Bounds on the magnetization of the Kondo–Heisenberg model on a chain with pentagons and three sites per cell at n = 4/3

Spin-½ electrons move on an infinite one-dimensional lattice with sites A, B and C in each cell. Each site i also has a localized spin ½, labelled i′. Each cell's bonds, with the far end's cell offset in brackets, are of three types:
  α: A–B
  β: B–C, C–B(1)
  γ: A–A(1)
Coordination numbers are 3 for A and B, and 2 for C.

  H = Σ_bonds [−t T_ij + J′ S_i′·S_j′] + Σ_sites J_K S_i·S_i′,

with T_ij = Σ_σ (c†_iσ c_jσ + h.c.), n_i = n_i↑ + n_i↓ and S_i the spin at i. Here t = 1, J′ = 1 and J_K = −8. There are n = 4/3 electrons per site, or 4 per cell. Let m be twice the total Sᶻ per site, and e(m) the lowest energy per site at that m. How large can m be in a ground state, with and without a field term −b m?

Bounds are rounded outwards (lower ones down, upper ones up), the lines' intercepts down and trial values Φ up. Percentages come from the printed numbers, and the percentage of saturation is rounded up.

Lower bounds come from Anderson's argument. In a symmetry-averaged state equivalent terms have equal means, so one cell of H − μ Σ n_i − 2bSᶻ has the same mean as any cluster operator h with the same total coefficient for each type of term. That mean is at least the lowest level of h over all particle numbers, or the sum of these if several clusters share h. The coefficients are optimized on the sites A0 B0 C0 (I) and A0 B0 A1 (II), and then on A0 B0 C0 A1 B1, in 2 s a point. Sites are named by position, so B1 is site B of cell 1. Upper bounds are from matrix-product states of bond dimension up to 56. The gap between the two is given relative to the energy 1.161 that the lowest trial state gains over uncorrelated sites, filled at random so as to minimize just the on-site terms. These have energy −1.333.

At m = 1/3, with sites numbered from 1 as listed, the coefficients on three sites, at μ = 2.64 and b = 0.5, round to
  h on I = −0.71 T_12 − 2 T_23 − 0.83 S_1·S_1′ − 7.28 S_2·S_2′ − 8 S_3·S_3′ + 0.55 S_1′·S_2′ + 2 S_2′·S_3′ − 0.27 n_1 − 2.46 n_2 − 2.64 n_3 − 0.62 Sᶻ_1 + 0.1 Sᶻ_1′ − 0.66 Sᶻ_2 − 1.06 Sᶻ_2′ − Sᶻ_3 − Sᶻ_3′.
  h on II = −0.29 T_12 − T_13 − 3.87 S_1·S_1′ − 3.3 S_3·S_3′ − 0.72 S_2·S_2′ + 0.45 S_1′·S_2′ + S_1′·S_3′ − 1.31 n_1 − 1.06 n_3 − 0.18 n_2 − 0.21 Sᶻ_1 − 0.17 Sᶻ_3 − 0.62 Sᶻ_1′ − 0.48 Sᶻ_3′ − 0.34 Sᶻ_2 + 0.06 Sᶻ_2′.
With 0, 1, 2, … electrons the lowest levels are about −1.58, −7.81, −12.44, −13.566, −13.600, −13.550, −12.32 on I; −0.83, −3.77, −6.01, −6.543, −6.546, −6.526, −5.93 on II. The proved minima give e ≥ [−13.5996 − 6.5460 + 2.64 × 4 + 0.5]/3 ≥ −3.029. A separate certificate, not shown, has less rounded coefficients, and its own minima over all particle numbers give −3.027.

At m = 13/9, the coefficients on three sites, at μ = 1.67 and b = 1.05, round to
  h on I = −0.58 T_12 − 2 T_23 − 0.45 S_1·S_1′ − 6.95 S_2·S_2′ − 8 S_3·S_3′ + 0.58 S_1′·S_2′ + 2 S_2′·S_3′ − 0.22 n_1 − 1.34 n_2 − 1.67 n_3 − 0.12 Sᶻ_1 − 0.43 Sᶻ_1′ − 1.92 Sᶻ_2 − 1.76 Sᶻ_2′ − 2.1 Sᶻ_3 − 2.1 Sᶻ_3′.
  h on II = −0.42 T_12 − T_13 − 4.87 S_1·S_1′ − 2.68 S_3·S_3′ − 1.05 S_2·S_2′ + 0.42 S_1′·S_2′ + S_1′·S_3′ − 0.84 n_1 − 0.61 n_3 − 0.33 n_2 − 1.07 Sᶻ_1 − 0.91 Sᶻ_3 − 0.94 Sᶻ_1′ − 0.73 Sᶻ_3′ − 0.18 Sᶻ_2 − 0.34 Sᶻ_2′.
The levels are about −1.87, −7.93, −10.81, −11.492, −11.504, −11.38, −8.33 on I; −0.97, −3.95, −5.38, −6.130, −6.127, −6.00, −4.53 on II. The proved minima give e ≥ [−11.5045 − 6.1299 + 1.67 × 4 + 1.05 × 13/3]/3 ≥ −2.135. A separate certificate with less rounded coefficients gives −2.134.

The table's other lower bounds, including all those on 5 sites, come from separate certificates that are not shown. Unless stated otherwise, what follows uses the better lower bound in each row. Full polarization is m = 5/3. Each certificate holds at every m, as a line of slope b below e(m).
m | lower bound, 3 sites | lower bound, 5 sites | upper bound | gap | the better bound's line
0 | −3.153 | −2.778 | −2.494 | 24% | −2.778
1/3 | −3.027 | −2.757 | −2.445 | 27% | −2.881 + 0.37m
2/3 | −2.835 | −2.562 | −2.296 | 23% | −2.971 + 0.613m
1 | −2.574 | −2.337 | −2.104 | 20% | −3.151 + 0.814m
4/3 | −2.250 | −2.050 | −1.887 | 14% | −3.278 + 0.921m
13/9 | −2.134 | −1.946 | −1.799 | 13% | −3.326 + 0.955m
5/3 | −1.894 | −1.717 | −1.610 | 9.2% | –
At full polarization any large enough b will do, so no line is listed.

Without a field, no line may lie above a trial energy at the ground state's m. Here the state with m = 0 reaches −2.494, so m ≤ (−2.494 + 2.971)/0.613 ≤ 0.78. That is 47% of saturation at most. By convexity and spin reversal e(0) is the minimum, so full polarization costs at least −1.717 + 2.494 = 0.777 and at most −1.610 + 2.778 = 1.168 per site. To beat the state with m = 1, saturation needs b ≥ (−1.717 + 2.104)/(2/3) ≥ 0.580.

In a field, m minimizes e − bm. A line a + sm and a trial value Φ of e − bm then require a + (s − b)m ≤ Φ.
  At b = 0.2 the state with m = 1/3 reaches −2.511, so m ≤ (−2.511 + 3.151)/(0.814 − 0.2) ≤ 1.05.
  At b = 0.4 the state with m = 1/3 reaches −2.578, so m ≤ (−2.578 + 3.278)/(0.921 − 0.4) ≤ 1.35.
  At b = 0.8 the state with m = 13/9 reaches −2.954, so m ≥ (−2.954 + 2.778)/(0 − 0.8) ≥ 0.22.
  At b = 0.6 the table's lines give no useful limit on m.

Convexity also brackets the field that holds a given m between chords (lower limits under 0.01 are left out):
  m = 1/3: b ≤ (−1.610 + 2.757)/(4/3) ≤ 0.87
  m = 2/3: b ≤ (−1.610 + 2.562) ≤ 0.96
  m = 1: b ≥ (−2.337 + 2.445)/(2/3) ≥ 0.16 and b ≤ (−1.610 + 2.337)/(2/3) ≤ 1.10
  m = 4/3: b ≥ (−2.050 + 2.445) ≥ 0.39 and b ≤ (−1.610 + 2.050)/(1/3) ≤ 1.32
  m = 13/9: b ≥ (−1.946 + 2.296)/(7/9) ≥ 0.45 and b ≤ (−1.610 + 1.946)/(2/9) ≤ 1.52